Free energy of the spin-½ Ising model in a tilted field on the deltoidal trihexagonal lattice with two types of bond at T = 2

The infinite deltoidal trihexagonal lattice has sites A to F in each cell (x,y). With a bare letter meaning cell 0, the bonds of type 1 are the translates of A–B, A–C, A–F(0,−1), B–D(−1,0), B–E, C–D, C–E(1,−1), D–F and E–F; those of type 2 are the translates of B–E(0,−1), C–E and E–F(−1,0). Each site has Pauli matrices X, Y, Z, and H is the sum of −ZᵢZⱼ over bonds of type 1, (1/2) ZᵢZⱼ over bonds of type 2 and −Xᵢ − 2 Zᵢ over sites. Bound f = −T ln tr e^(−H/T) per site.

Bounds are rounded outwards (lower ones down, upper ones up). Gaps and their scale Δ come from the printed numbers, and Δ is rounded up.

Cover the lattice with copies of a tile of N sites. The product of their Gibbs states gives Nf ≤ −T ln tr e^(−H_tile/T) + ⟨cut bonds⟩ (Gibbs–Bogoliubov). For a lower bound, put bonds related by H's symmetries in one class, and divide each coupling in the tile by the share of its class that the tiles keep. H is then the mean of that tiling's symmetric images, and as f is concave in H, Nf is at least the scaled tile's free energy.

The tile 1 = A, 2 = B, 3 = C, 4 = D, 5 = E, 6 = F has the trace e^(9.14) + e^(5.63) + e^(5.60) + e^(5.21) + e^(5.19) + … ≈ 10775, and the cut bonds add −1.670, so f ≤ −3.3733. Scaling 1–2, 1–3, 3–4, 2–5, 4–6, 5–6 by 3/2 and 3–5 by 3 makes the trace e^(10.09) + e^(6.60) + e^(6.54) + e^(5.36) + e^(5.33) + … ≈ 26752, so f ≥ −3.3982.

Now order the sites by y, then x, then letter. Give each a shield, a few earlier sites, and let h be its bonds to earlier sites plus its field. By strong subadditivity, f is at least the mean over sites of ⟨h⟩ − T[S(site and shield) − S(shield)]. Each term alone is at least −T ln λmax(R), where R is e^(−h/T) traced over the site.
A has the earlier neighbour F(0,−1), and R has eigenvalues 2.521, 5.066. Its shield then grows by E(1,−1), D(−1,0).
B has the earlier neighbours A, D(−1,0), E(0,−1), and R has eigenvalues 2.321 (×2), 2.869 (×2), 4.103 (×2), 6.334, 10.12.
C has the earlier neighbours A, E(1,−1), and R has eigenvalues 2.255, 3.386 (×2), 7.985. Its shield then grows by B.
D has the earlier neighbour C, and R has eigenvalues 2.521, 5.066. Its shield then grows by E(1,−1), B.
E has the earlier neighbours C, B, F(−1,0), and R has eigenvalues 2.255, 2.521 (×2), 3.386 (×2), 5.066 (×2), 7.985.
F has the earlier neighbours E, D, and R has eigenvalues 2.255, 3.386 (×2), 7.985. Its shield then grows by E(2,−1).
So −(1/3) ln(5.066 × 10.12 × 7.985 × 5.066 × 7.985 × 7.985) gives f ≥ −3.94. The Markov entropy decomposition instead minimizes that mean over density matrices that agree wherever their images under H's symmetries overlap, with shields grown to k sites. Its gap to the best tiling's f ≤ −3.3733 is given relative to Δ = 2.01, the most that the best lower bound lets f lie below −T ln 2.
k | unknown averages | f ≥ | gap/Δ | time
1 | 177 | −3.3914 | 0.90% | 0.5 s
2 | 177 | −3.3907 | 0.87% | 0.4 s
3 | 519 | −3.3902 | 0.84% | 0.7 s

These are some uncertified averages in the density matrices that attain those bounds.
average | k = 1 | k = 2 | k = 3
⟨ZZ⟩ on A, B | 0.912 | 0.914 | 0.914
⟨ZZ⟩ on B, E | 0.859 | 0.858 | 0.859
⟨ZZ⟩ on B, E(0,−1) | 0.841 | 0.842 | 0.844
⟨X⟩ on A | 0.201 | 0.201 | 0.201
⟨Z⟩ on A | 0.958 | 0.960 | 0.962
⟨X⟩ on B | 0.221 | 0.221 | 0.220
⟨Z⟩ on B | 0.944 | 0.945 | 0.946
⟨X⟩ on E | 0.267 | 0.268 | 0.268
⟨Z⟩ on E | 0.893 | 0.894 | 0.894

For comparison, the high-temperature series −T ln 2 − (53/16)T⁻¹ − 5T⁻² − (1247/384)T⁻³ is no bound. It is set beside the bounds on f here.
T | k = 2 ≥ | tiles ≤ | series
8 | −6.058 | −6.006 | −6.044
4 | −3.880 | −3.823 | −3.964
2 | −3.391 | −3.373 | −4.698
1 | −3.363 | −3.358 | −12.253
1/2 | −3.363 | −3.358 | −52.951